Raising a lower bound a few operators at a time: 5 electrons in 4 orbitals of O=CH···H···CH₂CH=CH₂ with H1 1.11 Å from C2 and 2.38 Å from C5

The reacting complex O=CH···H···CH₂CH=CH₂, with H1 1.11 Å from C2 and 2.38 Å from C5, in a straight line. We keep 5 electrons in 4 localized ROHF/6-31G orbitals of the doublet, and freeze the other 34. Filled in the mean field: 1 = σ(H1–C2), 2 = p(O). Half filled: 3 = sp(C5). Empty: 4 = σ*(H1–C2).

Let a_p and b_p remove an up and a down electron from orbital p, and E_pq = a_p†a_q + b_p†b_q. Then H = Σ h_pq E_pq + ½ Σ (pq|rs) (E_pq E_rs − δ_qr E_ps) is defined by these rounded integrals, with h_pq = h_qp and (pq|rs) = (qp|rs) = (rs|pq). Any others are set to zero. That can drop small repulsion integrals, apart from their mean field, which we add to h. With that and the rounding, this H is only a model of the active space. Energies are in millihartree.
h11 = −2243, h22 = −2012, h33 = −1121, h44 = −1344, h12 = −90, h13 = 45, h14 = 69, h23 = −14, h24 = 4, h34 = −100
(11|11) = 693, (11|22) = 305, (11|33) = 222, (11|44) = 636, (22|22) = 758, (22|33) = 138, (22|44) = 320, (33|33) = 537, (33|44) = 239, (44|44) = 632
(12|12) = 5, (13|13) = 6, (14|14) = 157, (23|23) = 2, (24|24) = 21, (34|34) = 13
(11|12) = −7, (11|13) = −36, (11|14) = −6, (11|24) = −43, (11|34) = 37, (22|12) = 18, (22|13) = −15, (22|14) = −50, (22|23) = 26, (22|24) = 75, (22|34) = 24, (33|12) = −7, (33|13) = 22, (33|14) = 36, (33|23) = −13, (33|24) = −12, (33|34) = −46, (44|12) = −8, (44|13) = −27, (44|14) = 16, (44|24) = −41, (44|34) = 34
(12|13) = −2, (12|14) = −21, (12|24) = 2, (13|14) = 16, (13|34) = −5, (14|23) = −3, (14|24) = −11, (14|34) = −10, (23|24) = 5, (23|34) = 2, (24|34) = −2

E₀ is the lowest energy of this finite-basis H for 5 electrons with total spin 1/2. ⟨H⟩ is linear in the moments γ_pq = ⟨E_pq⟩ and Γ(pq|rs) = ⟨E_pq E_rs⟩ − δ_qr γ_ps, the spin-free one- and two-electron reduced density matrices (RDMs). As H is real, we can take the state to be real, with γ_pq = γ_qp and Γ(pq|rs) = Γ(rs|pq) = Γ(qp|sr). Minimizing ⟨H⟩ over all values of the moments that meet a chosen set of necessary conditions is a semidefinite program, and gives a lower bound (the variational 2-RDM method, or bootstrap).

Our operators are the excitations E_pq, the triplet excitations M_pq = √6 b_p†a_q, the singlet pairs S_pq = b_q a_p + b_p a_q, the triplet pairs T_pq = √6 a_q a_p, the hole pairs S† and T†, and c_p = √2 a_p and c†. The square roots only clear fractions. Averaging a state over all directions of its spin leaves γ and Γ unchanged, so we always do so, for trial states too. Then γ and Γ determine the averages of our operators' products. Normal ordering gives
⟨E_pq†E_rs⟩ = δ_pr γ_qs + Γ(qp|rs)
⟨M_pq†M_rs⟩ = 3δ_pr γ_qs − Γ(qp|rs) − 2Γ(qs|rp)
⟨S_pq†S_rs⟩ = Γ(pr|qs) + Γ(ps|qr)

The N-representability conditions that we impose are:
- Sum rules, two for the number of electrons and one for the total spin: Σ γ_pp = 5, Σ_r Γ(pq|rr) = 4γ_pq and Σ Γ(pq|qp) = −4.
- Box bounds: 0 ≤ γ_pp ≤ 2, 0 ≤ Γ(pp|qq) ≤ 4, and any other γ is within ±1 and Γ within ±2.
- ⟨A†A⟩ ≥ 0 for each single operator A above.
- The square O†O has ⟨O†O⟩ ≥ 0 for every real combination O of the operators in a chosen basis, so that their moment matrix ⟨A†B⟩ is positive semidefinite. It has a block for each type of operator, and the constant 1 counts as type E. Complete blocks give the P (S, T), Q (S†, T†) and G (E, M) conditions.

This H is small enough to diagonalize, so we do that first. To make a trial state, we take the main kets of the exact lowest state, and optimize and round their amplitudes. This trial state, which we don't normalize, gives an upper bound. In its kets, pq creates the singlet pair a_p†b_q† + a_q†b_p†, pp creates a_p†b_p†, and a lone p creates a_p†.
ψ = 100|11 22 3⟩ − 9|22 44 3⟩ − |11 44 3⟩ − |12 44 3⟩ + |22 33 4⟩
Its energy is U ≈ −6272.525, and its correlation energy, counted from its first ket, is 14.5. The orbitals hold 1.98, 2.00, 1.00 and 0.02 electrons. By the gap we mean U minus the lower bound, and by a gain or loss a rise or fall of the lower bound. We also solve with complete blocks beforehand, and use that bound and E₀ to judge our progress and decide when to stop.

We start with these operators in the basis:
Complete blocks: S†, T†
The bound is then −6360.8.

At each step we look for single operators or small groups that would rule out the current minimizer, and shortlist them, mainly by cheap estimates that use ψ. We try each candidate by solving again, and keep the one that raises the bound most per operator. Those that we show or work through are picked afterwards: the winner, and a sample that favours large gains and violations. Choices are made before rounding, and ties or very near ties are broken arbitrarily. Gains, losses and computed bounds follow from the rounded gaps, so a very small gain or loss shows as zero. Moments, matrix entries, weights and other diagnostics are each rounded from unrounded values, so they can disagree in the last digits, or show as zero when small. Numbers are computed in floating point unless they are called proved. Proved bounds are rounded outwards, and the windows between them come from the printed numbers, as do percentages. By the minimizer we mean the optimal moments, taken near their analytic centre if they aren't unique.

The dual solution is a certificate: it writes ⟨H⟩ as the bound plus nonnegative terms, such as weighted squares. A term's slack is its value in ψ, so the slacks add up to the gap and show where the bound, or ψ, falls short. In a tight certificate, an operator's square can therefore have a large weight only if the operator nearly annihilates ψ. A certificate's split into squares isn't unique, so squares that we quote in different places can come from different splits.

Step 1. The gap is 88.3. We try 22 candidates, and show 11.
Slack in each block or other part of the certificate, leaving out any that rounds to zero: S† 83, T† 5.
(a) The minimizer has Γ(33|34) = 0.53 (0.00 in ψ; coefficient −92 in ⟨H⟩, counting every term with this moment), γ34 = 0.46 (0.00 in ψ; coefficient −200 in ⟨H⟩), γ33 = 1.00, γ44 = 0.02, Γ(33|33) = 0.02 and Γ(34|43) = −0.02. For O = E34 − 0.6 E33,
⟨O†O⟩ = [γ44 + Γ(34|43)] + 0.36[γ33 + Γ(33|33)] − 1.2[γ34 + Γ(33|34)] = 0.00 + 0.37 − 1.19 = −0.82, against 0.37 in ψ.
Adding E33 and E34 gains 61.6.
(b) The minimizer has Γ(33|44) = 0.02. For O = S33 − S34,
⟨O†O⟩ = 2Γ(33|33) + [Γ(33|44) + Γ(34|43)] − 4Γ(33|34) = 0.04 + 0.00 − 2.12 = −2.08, against 0.01 in ψ.
Adding S33 and S34 gains 74.9.
(c) The minimizer has Γ(34|44) = −0.52 (0.00 in ψ; coefficient 68 in ⟨H⟩) and Γ(44|44) = 0.02. For O = M44 − 0.6 M43,
⟨O†O⟩ = [3γ44 − 3Γ(44|44)] + 0.36[3γ33 − 2Γ(33|44) − Γ(34|43)] − 1.2[3γ34 − 3Γ(34|44)] = 0.00 + 1.07 − 3.53 = −2.46, against 1.1 in ψ.
Adding M43 and M44 gains 60.8.
Gains from other candidates: E34 and E44 → 71.8; M34, M43 and M44 → 74.0; M34 and M44 → 74.0; S14 and S34 → 1.3; S33, S34 and S44 → 75.2; S33 and S44 → 3.5; S34 and S44 → 74.2; T13 and T14 → 41.9.
We keep S33 and S34. Since S34 takes an electron from the nearly empty σ*(H1–C2), it nearly annihilates ψ, and its square averages to only 0.0084 there. The new certificate has S34 in the square of S34 − 0.71 S33, with weight 52.

If a square averages to −v at the minimizer, forcing it up to zero should raise the bound by about kv²/2, where k is its stiffness. A new operator often gains more than that, since it allows other squares too. One extra solve gives the stiffness of every square: 1/k = gᵀ(∇²Φ)⁻¹g, where g is the gradient of that average with respect to the independent moments, and Φ = −μ Σ log det is the interior-point solver's barrier, summed over the blocks and scalar inequalities, at the central path's point with μ = gap/200. These estimates can be a poor guide, so we leave them out of a step's table, or its set of worked examples, if that has an estimate far above the gap.

Step 2. The gap is 13.35. We try 22 candidates, and show 8.
Slack by part: single operators 0.1, S 0.3, S† 7.7, T† 5.3.
Terms with most slack, taking at most one from each block: the square of S11† − 0.6 S24† − 0.45 S13† − 0.44 S12† + … with weight 97 has 5.7; the square of T13† + 0.26 T23† − 0.15 T14† − 0.07 T34† + … with weight 114 has 4.4.
(a) The minimizer has Γ(24|44) = 0.08 (0.00 in ψ; coefficient −82 in ⟨H⟩) and Γ(14|44) = 0.06 (0.00 in ψ; coefficient 32 in ⟨H⟩). For A = S44, B = S24, C = S14 and D = S11,
⟨A†A⟩ = 2Γ(44|44) = 0.00
⟨A†B⟩ = 2Γ(24|44) = 0.17, ⟨B†B⟩ = Γ(22|44) + Γ(24|42) = 0.03
⟨A†C⟩ = 2Γ(14|44) = 0.12, ⟨B†C⟩ = Γ(12|44) + Γ(14|42) = 0.01, ⟨C†C⟩ = Γ(11|44) + Γ(14|41) = 0
⟨A†D⟩ = 2Γ(14|14) = −0.49, ⟨B†D⟩ = 2Γ(12|14) = −0.03, ⟨C†D⟩ = 2Γ(11|14) = 0.02, ⟨D†D⟩ = 2Γ(11|11) = 3.94
So O = A − 0.6B − 0.5C + 0.1D has ⟨O†O⟩ = −0.36, against 0.009 in ψ.
Adding S11, S14, S24 and S44 would give the enlarged matrix the lowest eigenvalue −0.24, whose eigenvector's square has stiffness 290, which suggests a gain of 8.4. They gain 9.56.
(b) The minimizer has Γ(34|34) = −0.038 (0.00 in ψ; coefficient 13 in ⟨H⟩), Γ(33|33) = 0.03 and Γ(44|44) = 0.001. For O = S44 + 0.7 S33,
⟨O†O⟩ = 2Γ(44|44) + 0.98Γ(33|33) + 2.8Γ(34|34) = 0.002 + 0.029 − 0.106 = −0.075, against 0.034 in ψ.
Adding S44 would give eigenvalue −0.052 and stiffness 110, so we expect 0.15. It gains 0.23.
(c) The minimizer has Γ(14|14) = −0.25 (−0.18 in ψ; coefficient 157 in ⟨H⟩), Γ(14|41) = −0.013 (0.000 in ψ; coefficient 157 in ⟨H⟩), γ11 = 1.97 and γ44 = 0.027. For O = E14 + 0.1 E41,
⟨O†O⟩ = [γ44 + Γ(14|41)] + 0.01[γ11 + Γ(14|41)] + 0.2Γ(14|14) = 0.0140 + 0.0196 − 0.0500 = −0.0164, against 0.0005 in ψ.
Adding E14 and E41 would give eigenvalue −0.017 and stiffness 18000, so we expect 2.6. They gain 1.61.
Gains from other candidates: E14, E34, E41 and E44 → 5.73; M13, M14, M24 and M44 → 5.48; M24 and M44 → 1.94; S13 → 0.37; S14 → 1.73.
We keep S11, S14, S24 and S44. To see why S44 and S11 go together, note that S44|22 44 3⟩ = S11|11 22 3⟩. These kets have amplitudes −9 and 100 in ψ, so they cancel in S44 + 0.09 S11. Its square averages to 0.0012 in ψ, against 0.033 for S44 alone. The new certificate has S11 in the square of S44 − 0.42 S14 + 0.16 S34 + 0.1 S11 + …, with weight 97, and its cross terms with S11 supply 40 of the coefficient 157 of Γ(14|14) in ⟨H⟩.

Step 3. The gap is 3.79. We try 22 candidates, and show 10.
Slack by part: single operators 0.52, S 0.69, S† 2.43, T† 0.15.
Terms with most slack: the square of S13† + 0.55 S12† − 0.41 S22† − 0.37 S11† + … with weight 71 has 2.1; the square of E34 with weight 56 has 0.5.
(a) For A = M11 and B = M22,
⟨A†A⟩ = 3γ11 − 3Γ(11|11) = 0
⟨A†B⟩ = −Γ(11|22) − 2Γ(12|21) = −0.0059, ⟨B†B⟩ = 3γ22 − 3Γ(22|22) = 0.004
So O = A + 0.7B has ⟨O†O⟩ = −0.0063, against 0.00005 in ψ.
Adding M11 and M22 would give eigenvalue −0.0041 and stiffness 13000, so we expect 0.11. They gain 0.24.
(b) The minimizer has Γ(34|43) = −0.020 (−0.008 in ψ; coefficient 13 in ⟨H⟩) and Γ(14|34) = 0.10 (0.00 in ψ; coefficient −20 in ⟨H⟩). For A = E34 and B = E41,
⟨A†A⟩ = γ44 + Γ(34|43) = 0
⟨A†B⟩ = Γ(14|34) = 0.096, ⟨B†B⟩ = γ11 + Γ(14|41) = 1.98
So O = A − 0.05B has ⟨O†O⟩ = −0.0047, against 0.013 in ψ.
Adding E34 and E41 would give eigenvalue −0.0047 and stiffness 27000, so we expect 0.30. They gain 0.23.
(c) The minimizer has Γ(14|34) = 0.096 (0.00 in ψ; coefficient −20 in ⟨H⟩), Γ(11|11) = 1.98, Γ(11|13) = 0.01, Γ(11|33) = 1.98, Γ(13|31) = −0.99, Γ(14|14) = −0.19 and Γ(44|44) = 0.019. For O = S44 − 0.2 S13 + 0.1 S11,
⟨O†O⟩ = 2Γ(44|44) + 0.04[Γ(11|33) + Γ(13|31)] + 0.02Γ(11|11) − 0.8Γ(14|34) + 0.4Γ(14|14) − 0.08Γ(11|13) = 0.038 + 0.040 + 0.040 − 0.077 − 0.076 − 0.001 = −0.036, against 0.041 in ψ.
Adding S13 would give eigenvalue −0.042 and stiffness 840, so we expect 0.74. It gains 1.24.
Gains from other candidates: E14 and E34 → 0.24; E31 and E34 → 0.23; M11, M12 and M13 → 1.63; M11 and M13 → 0.86; M14, M41 and M43 → 0.96; S22 → 0.18; T14, T24 and T34 → 0.54.
We keep S13, which takes a singlet pair from σ(H1–C2) and sp(C5).

Step 4. The gap is 2.550. We try 22 candidates, and show 7.
Terms with most slack: the square of S12† − 0.69 S22† − 0.27 S11† + 0.2 S23† + … with weight 95 has 0.8; the square of S44 + 0.75 S34 − 0.14 S33 − 0.14 S24 + … with weight 70 has 0.7.
The minimizer has Γ(14|14) = −0.188 (−0.178 in ψ; coefficient 157 in ⟨H⟩) and Γ(24|34) = 0.014 (0.000 in ψ; coefficient −4 in ⟨H⟩). For A = S44, B = S34, C = S11 and D = S23,
⟨A†A⟩ = 2Γ(44|44) = 0.03597
⟨A†B⟩ = 2Γ(34|44) = 0.00252, ⟨B†B⟩ = Γ(33|44) + Γ(34|43) = 0.0052
⟨A†C⟩ = 2Γ(14|14) = −0.3750, ⟨B†C⟩ = 2Γ(13|14) = −0.0182, ⟨C†C⟩ = 2Γ(11|11) = 3.964
⟨A†D⟩ = 2Γ(24|34) = 0.0288, ⟨B†D⟩ = Γ(23|34) + Γ(24|33) = −0.039, ⟨C†D⟩ = 2Γ(12|13) = −0.002, ⟨D†D⟩ = Γ(22|33) + Γ(23|32) = 1.00
So O = A − 0.4B + 0.1C − 0.04D has ⟨O†O⟩ = −0.0011, against 0.0047 in ψ.
Adding S23 would give eigenvalue −0.0017 and stiffness 14000, so we expect 0.020. It gains 0.048.
Other candidates:
add | lowest eigenvector of the enlarged matrix | eigenvalue −v | eigenvector's square in ψ | k | kv²/2 | gain
E14, E41, E42 | E14 + 0.09 E41 − 0.04 E42 | −0.0030 | 0.0020 | 82000 | 0.37 | 0.492
E31, E32, E34 | E34 − 0.07 E31 + 0.04 E32 | −0.0051 | 0.014 | 12000 | 0.16 | 0.132
M11, M12 | 0.9 M11 − 0.4 M12 | −0.010 | 0.0045 | 9400 | 0.47 | 0.654
M21, M44 | 0.7 M44 − 0.7 M21 | −0.0013 | 0.00044 | 25000 | 0.021 | 0.040
S12 | S44 − 0.2 S14 + 0.09 S11 − 0.08 S12 + … | −0.014 | 0.0088 | 5900 | 0.58 | 0.880
T14, T24 | 0.9 T14 − 0.4 T24 | −0.0053 | 0.0032 | 13000 | 0.18 | 0.165
We keep S12, which takes a singlet pair from σ(H1–C2) and p(O).

Step 5. The gap is 1.670. We try 22 candidates, and show 8.
Slack by part: single operators 0.07, S 0.74, S† 0.70, T† 0.16.
Terms with most slack: the square of S44 + 0.78 S34 − 0.29 S33 − 0.13 S14 + … with weight 57 has 0.58; the square of S13† − 0.79 S22† + 0.58 S33† + 0.43 S14† + … with weight 28 has 0.43; the square of T12† + 0.5 T14† + 0.44 T23† + 0.23 T13† + … with weight 44 has 0.13.
(a) The minimizer has Γ(14|41) = −0.0012 (−0.0004 in ψ; coefficient 157 in ⟨H⟩) and Γ(44|44) = 0.0177 (0.0167 in ψ). For A = M11 and B = M44,
⟨A†A⟩ = 3γ11 − 3Γ(11|11) = 0
⟨A†B⟩ = −Γ(11|44) − 2Γ(14|41) = 0.00031, ⟨B†B⟩ = 3γ44 − 3Γ(44|44) = 0
So O = A − B has ⟨O†O⟩ = −0.00062, against 0.00089 in ψ.
Adding M11 and M44 would give eigenvalue −0.00031 and stiffness 160000, so we expect 0.008. They gain 0.013.
(b) The minimizer has Γ(11|24) = −0.018 (0.000 in ψ; coefficient −86 in ⟨H⟩). For A = M11 and B = M24,
⟨A†A⟩ = 3γ11 − 3Γ(11|11) = 0
⟨A†B⟩ = −Γ(11|24) − 2Γ(12|41) = 0.00117, ⟨B†B⟩ = 3γ44 − 2Γ(22|44) − Γ(24|42) = 0.0051
So O = A − 0.2B has ⟨O†O⟩ = −0.00026, against 0.00064 in ψ.
Adding M11 and M24 would give eigenvalue −0.00026 and stiffness 330000, so we expect 0.011. They gain 0.017.
(c) The minimizer has Γ(24|24) = −0.047 (−0.020 in ψ; coefficient 21 in ⟨H⟩) and Γ(14|14) = −0.183 (−0.178 in ψ; coefficient 157 in ⟨H⟩). For A = S44, B = S11, C = S12 and D = S22,
⟨A†A⟩ = 2Γ(44|44) = 0.0354
⟨A†B⟩ = 2Γ(14|14) = −0.3660, ⟨B†B⟩ = 2Γ(11|11) = 3.97
⟨A†C⟩ = 2Γ(14|24) = 0.053, ⟨B†C⟩ = 2Γ(11|12) = 0.00, ⟨C†C⟩ = Γ(11|22) + Γ(12|21) = 1.98
⟨A†D⟩ = 2Γ(24|24) = −0.094, ⟨B†D⟩ = 2Γ(12|12) = 0.01, ⟨C†D⟩ = 2Γ(12|22) = 0.01, ⟨D†D⟩ = 2Γ(22|22) = 3.99
So O = A + 0.1B − 0.03C + 0.02D has ⟨O†O⟩ = −0.0016, against 0.0010 in ψ.
Adding S22 would give eigenvalue −0.0022 and stiffness 61000, so we expect 0.15. It gains 0.256.
Gains from other candidates: E14, E32 and E41 → 0.105; M14, M23 and M41 → 0.062; M14, M33 and M41 → 0.479; S22 and S23 → 0.306; S23 → 0.049.
We keep S22, which takes a singlet pair from p(O).

Step 6. The gap is 1.414. We try 22 candidates, and show 9.
(a) The minimizer has Γ(13|34) = 0.08 (0.00 in ψ; coefficient −10 in ⟨H⟩). For A = S34, B = S13, C = S44 and D = S23,
⟨A†A⟩ = Γ(33|44) + Γ(34|43) = 0.00934
⟨A†B⟩ = Γ(13|34) + Γ(14|33) = 0.0900, ⟨B†B⟩ = Γ(11|33) + Γ(13|31) = 0.991
⟨A†C⟩ = 2Γ(34|44) = 0.0036, ⟨B†C⟩ = 2Γ(14|34) = 0.006, ⟨C†C⟩ = 2Γ(44|44) = 0.036
⟨A†D⟩ = Γ(23|34) + Γ(24|33) = −0.0392, ⟨B†D⟩ = Γ(12|33) + Γ(13|32) = 0.001, ⟨C†D⟩ = 2Γ(24|34) = 0.037, ⟨D†D⟩ = Γ(22|33) + Γ(23|32) = 1.00
So O = A − 0.1B − 0.1C + 0.04D has ⟨O†O⟩ = −0.00083, against 0.020 in ψ.
Adding S23 would give eigenvalue −0.0024 and stiffness 7200, so we expect 0.021. It gains 0.050.
(b) The minimizer has Γ(13|34) = 0.08 (0.00 in ψ; coefficient −10 in ⟨H⟩). For A = M14, B = M41 and C = M33,
⟨A†A⟩ = 3γ44 − 2Γ(11|44) − Γ(14|41) = 0.050
⟨A†B⟩ = −3Γ(14|14) = 0.548, ⟨B†B⟩ = 3γ11 − 2Γ(11|44) − Γ(14|41) = 5.95
⟨A†C⟩ = −2Γ(13|34) − Γ(14|33) = −0.17, ⟨B†C⟩ = −2Γ(13|34) − Γ(14|33) = −0.17, ⟨C†C⟩ = 3γ33 − 3Γ(33|33) = 3.00
So O = A − 0.1B + 0.05C has ⟨O†O⟩ = −0.0079, against 0.0090 in ψ.
Adding M14, M33 and M41 would give eigenvalue −0.0084 and stiffness 25000, so we expect 0.88. They gain 0.448.
Gains from other candidates: E14, E32 and E41 → 0.079; E14 and E41 → 0.011; E31, E32 and E34 → 0.011; M11 and M12 → 0.058; M11 and M13 → 0.028; M23 and M44 → 0.002; M34 and M44 → 0.087.
We keep M14, M33 and M41. Note that M14|22 44 3⟩ = −M41|11 22 3⟩. These kets have amplitudes −9 and 100 in ψ, so they cancel in M14 − 0.09 M41. Its square averages to 0.00089 in ψ, against 0.049 for M14 alone. The new certificate has M41 in the square of M14 − 0.09 M41 + …, with weight 93, and its cross terms with M41 supply 50 of the coefficient 157 of Γ(14|14) in ⟨H⟩.

Step 7. The gap is 0.966. We try 22 candidates, and show 9.
add | eigenvector | −v | in ψ | k | kv²/2 | gain
E14, E23, E41 | 0.7 E14 − 0.7 E23 + 0.08 E41 | −0.0016 | 0.00044 | 13000 | 0.017 | 0.019
E14, E32, E41 | E14 + 0.09 E41 − 0.03 E32 | −0.00043 | 0.0012 | 54000 | 0.005 | 0.006
M11 | 0.7 M11 + 0.7 M14 − 0.06 M41 + … | −0.00035 | 0.0016 | 62000 | 0.004 | 0.008
M23 | 0.8 M14 + 0.6 M23 − 0.07 M41 + … | −0.0022 | 0.0011 | 5500 | 0.013 | 0.019
M23, M44 | 0.7 M23 + 0.6 M44 + 0.4 M14 − 0.04 M41 | −0.0045 | 0.00054 | 450 | 0.005 | 0.030
M31 | M14 − 0.09 M41 − 0.022 M31 + … | −0.0014 | 0.0026 | 110000 | 0.11 | 0.103
M42 | M14 − 0.09 M41 + 0.013 M42 + … | −0.0011 | 0.0019 | 200000 | 0.12 | 0.092
S23 | 0.9 S44 − 0.3 S34 + 0.1 S33 − 0.04 S23 + … | −0.0011 | 0.0019 | 11000 | 0.007 | 0.020
T14, T24, T34 | T14 − 0.2 T24 − 0.1 T34 | −0.00018 | 0.0012 | 33000 | 0.001 | 0.001
We keep M31, which moves an electron from σ(H1–C2) to sp(C5) and flips its spin. The new certificate has M31 in the square of M14 − 0.09 M41 − 0.015 M31 + …, with weight 108, and its cross terms with M31 supply 10 of the coefficient 32 of Γ(13|14) in ⟨H⟩.

Step 8. The gap is 0.863. We try 15 candidates, and show 7.
Slack by part: single operators 0.02, M 0.21, S 0.28, S† 0.18, T† 0.17.
Terms with most slack: the square of S44 + 0.24 S34 − 0.16 S14 + 0.09 S11 + … with weight 162 has 0.23; the square of M14 − 0.09 M41 + … with weight 108 has 0.21.
(a) The minimizer has Γ(24|43) = 0.0021 (0.0000 in ψ; coefficient −4 in ⟨H⟩) and Γ(44|44) = 0.0174 (0.0167 in ψ). For A = M44 and B = M23,
⟨A†A⟩ = 3γ44 − 3Γ(44|44) = 0
⟨A†B⟩ = −Γ(23|44) − 2Γ(24|43) = −0.0046, ⟨B†B⟩ = 3γ33 − 2Γ(22|33) − Γ(23|32) = 0.002
So O = A + 0.8B has ⟨O†O⟩ = −0.0061, against 0.00068 in ψ.
Adding M23 and M44 would give eigenvalue −0.0045 and stiffness 470, so we expect 0.005. They gain 0.023, and separately they gain 0.015 and 0.004.
(b) The minimizer has Γ(44|44) = 0.0174 (0.0167 in ψ). For A = M44 and B = M14,
⟨A†A⟩ = 3γ44 − 3Γ(44|44) = 0
⟨A†B⟩ = −3Γ(14|44) = 0.0016, ⟨B†B⟩ = 3γ44 − 2Γ(11|44) − Γ(14|41) = 0.050
So O = A − 0.03B has ⟨O†O⟩ = −0.000051, against 0.00034 in ψ.
Adding M44 would give eigenvalue −0.00012 and stiffness 96000, so we expect 0.001. It gains 0.004.
(c) The minimizer has Γ(13|34) = 0.032 (0.000 in ψ; coefficient −10 in ⟨H⟩) and Γ(11|44) = 0.0016 (0.0008 in ψ). For A = M14, B = M41, C = M33 and D = M42,
⟨A†A⟩ = 3γ44 − 2Γ(11|44) − Γ(14|41) = 0.04997
⟨A†B⟩ = −3Γ(14|14) = 0.5345, ⟨B†B⟩ = 3γ11 − 2Γ(11|44) − Γ(14|41) = 5.947
⟨A†C⟩ = −2Γ(13|34) − Γ(14|33) = −0.0679, ⟨B†C⟩ = −2Γ(13|34) − Γ(14|33) = −0.068, ⟨C†C⟩ = 3γ33 − 3Γ(33|33) = 3.00
⟨A†D⟩ = −3Γ(14|24) = −0.085, ⟨B†D⟩ = 3γ12 − 2Γ(12|44) − Γ(14|42) = 0.00, ⟨C†D⟩ = −2Γ(23|34) − Γ(24|33) = 0.04, ⟨D†D⟩ = 3γ22 − 2Γ(22|44) − Γ(24|42) = 5.95
So O = A − 0.09B + 0.02C + 0.01D has ⟨O†O⟩ = −0.00043, against 0.0015 in ψ.
Adding M42 would give eigenvalue −0.0012 and stiffness 180000, so we expect 0.13. It gains 0.118.
Gains from other candidates: E14, E23 and E41 → 0.019; M23 → 0.015; M43 → 0.015; S23 → 0.017.
We keep M42, which moves an electron from p(O) to σ*(H1–C2) and flips its spin. The new certificate has M42 in the square of M14 − 0.09 M41 + 0.011 M42 + …, with weight 137, and its cross terms with M42 supply −9.1 of the coefficient −22 of Γ(14|24) in ⟨H⟩.

Step 9. The gap is 0.745. We try 18 candidates, and show 7.
add | eigenvector | −v | in ψ | k | kv²/2 | gain
E14, E32, E41 | E14 + 0.09 E41 − 0.03 E32 | −0.00069 | 0.0014 | 47000 | 0.011 | 0.013
M23 | 0.8 M14 + 0.5 M23 − 0.07 M41 + … | −0.0013 | 0.00037 | 5700 | 0.005 | 0.009
M23, M24, M44 | 0.7 M44 + 0.5 M23 + 0.5 M24 + 0.3 M14 + … | −0.0034 | 0.00053 | 960 | 0.006 | 0.051
M24 | 0.8 M24 − 0.6 M14 + 0.06 M41 + … | −0.00073 | 0.0019 | 9800 | 0.003 | 0.004
M43 | M14 − 0.09 M41 + 0.01 M43 + … | −0.00033 | 0.0012 | 370000 | 0.020 | 0.031
M44 | 0.8 M44 + 0.6 M14 − 0.06 M41 + … | −0.00036 | 0.00062 | 120000 | 0.008 | 0.013
S23 | 0.9 S44 + 0.3 S34 − 0.2 S33 − 0.024 S23 + … | −0.00054 | 0.0019 | 30000 | 0.004 | 0.014
We keep M43, which moves an electron from sp(C5) to σ*(H1–C2) and flips its spin. The new certificate has M43 in the square of M14 − 0.09 M41 + 0.007 M43 + …, with weight 150, and its cross terms with M43 supply −6.0 of the coefficient −20 of Γ(14|34) in ⟨H⟩.

Step 10. The gap is 0.714. We try 16 candidates, and show 6.
(a) The minimizer has Γ(44|44) = 0.0172 (0.0167 in ψ). For A = M44 and B = M42,
⟨A†A⟩ = 3γ44 − 3Γ(44|44) = 0
⟨A†B⟩ = 3γ24 − 3Γ(24|44) = −0.019, ⟨B†B⟩ = 3γ22 − 2Γ(22|44) − Γ(24|42) = 5.95
So O = A + 0.003B has ⟨O†O⟩ = −0.000060, against 0.00035 in ψ.
Adding M44 would give eigenvalue −0.00042 and stiffness 130000, so we expect 0.011. It gains 0.017.
(b) The minimizer has Γ(13|24) = −0.018 (0.000 in ψ; coefficient 0 in ⟨H⟩) and Γ(12|34) = 0.0016 (0.0000 in ψ; coefficient 0 in ⟨H⟩). For A = M14, B = M23, C = M41 and D = M31,
⟨A†A⟩ = 3γ44 − 2Γ(11|44) − Γ(14|41) = 0.04994
⟨A†B⟩ = −2Γ(12|34) − Γ(14|32) = −0.00248, ⟨B†B⟩ = 3γ33 − 2Γ(22|33) − Γ(23|32) = 0.0024
⟨A†C⟩ = −3Γ(14|14) = 0.5328, ⟨B†C⟩ = −2Γ(13|24) − Γ(14|23) = 0.0015, ⟨C†C⟩ = 3γ11 − 2Γ(11|44) − Γ(14|41) = 5.95
⟨A†D⟩ = −3Γ(13|14) = 0.042, ⟨B†D⟩ = −3Γ(13|23) = 0.000, ⟨C†D⟩ = −2Γ(11|34) − Γ(13|41) = 0.00, ⟨D†D⟩ = 3γ11 − 2Γ(11|33) − Γ(13|31) = 2.98
So O = A + 0.9B − 0.09C − 0.01D has ⟨O†O⟩ = −0.0011, against 0.0011 in ψ.
Adding M23 would give eigenvalue −0.0010 and stiffness 5900, so we expect 0.003. It gains 0.007.
(c) The minimizer has Γ(24|44) = 0.0010 (0.0000 in ψ; coefficient −82 in ⟨H⟩) and Γ(44|44) = 0.0172 (0.0167 in ψ). For A = M44 and B = M24,
⟨A†A⟩ = 3γ44 − 3Γ(44|44) = 0
⟨A†B⟩ = −3Γ(24|44) = −0.0031, ⟨B†B⟩ = 3γ44 − 2Γ(22|44) − Γ(24|42) = 0.003
So O = A + 0.6B has ⟨O†O⟩ = −0.0026, against 0.00073 in ψ.
Adding M24 and M44 would give eigenvalue −0.0031 and stiffness 5900, so we expect 0.028. They gain 0.048, and separately they gain 0.020 and 0.017.
Gains from other candidates: E14, E23 and E41 → 0.021; M24 → 0.020; S23 → 0.015.
We keep M24 and M44. Note that M24|11 44 3⟩ = −M42|11 22 3⟩. These kets have amplitudes −1 and 100 in ψ, so they cancel in M24 − 0.01 M42. Its square averages to 0.00059 in ψ, against 0.0012 for M24 alone. The new certificate has M24 in the square of M24 + 0.15 M44 + 0.03 M14 − 0.013 M42 + …, with weight 49, and its cross terms with M24 supply −44 of the coefficient −82 of Γ(24|44) in ⟨H⟩.

With 17 operators added, the bound is −6273.191 and the gap is 0.666. We stop here, because little is left to gain in this way.

To judge what completing one block would gain, we can add up kv²/2 over the negative eigenvectors that it would have at the last minimizer:
block | lowest eigenvalue | Σ kv²/2 | gain
E | −0.0037 | 0.10 | 0.179
M | −0.0049 | 0.040 | 0.093
S | −0.00023 | 0.005 | 0.009
T | 0.0007 | 0 | 0.000
Completing every block, which gives all of P, Q and G, would leave a gap of 0.373. Adding the T1 and T2 conditions as well, ⟨O†O + OO†⟩ ≥ 0 for every cubic O, would leave 0.265.

To see which of the first 9 choices still matter, we take each out of the final basis in turn:
operators | gain when added | loss if removed now
S33, S34 | 74.9 | 8.37
S11, S14, S24, S44 | 9.56 | 1.592
S13 | 1.24 | 0.084
S12 | 0.880 | 0.121
S22 | 0.256 | 0.110
M14, M33, M41 | 0.448 | 0.722
M31 | 0.103 | 0.142
M42 | 0.118 | 0.154
M43 | 0.031 | 0.056

The sum-of-squares certificate for the conditions that we chose, rounded to rational numbers and verified in exact arithmetic, proves E₀ ≥ −6273.191. These are some of its main squares:
weight | operator | slack
238 | S14† + 0.16 S24† + 0.16 S13† − 0.11 S12† + … | 0.01
217 | S22† + 0.2 S24† + 0.12 S12† + 0.06 S23† + … | 0.03
192 | S14 − 0.15 S24 − 0.05 S44 − 0.05 S34 + … | 0.04
161 | M14 − 0.09 M41 + … | 0.13
123 | S44 + 0.22 S34 + 0.09 S11 − 0.04 S24 + … | 0.12
70 | S11† + 0.11 S12† − 0.09 S13† + 0.09 S44† + … | 0.01
Since S14† puts an electron into the nearly full σ(H1–C2), it nearly annihilates ψ, and its square averages to only 0.0001 there.

With the trial state, we have proved −6273.191 ≤ E₀ ≤ −6272.524, a window of 0.667, or 4.6% of ψ's correlation energy. Our earlier diagonalization gave E₀ ≈ −6272.789, so the lower bound is off by 0.402 and the upper by 0.265.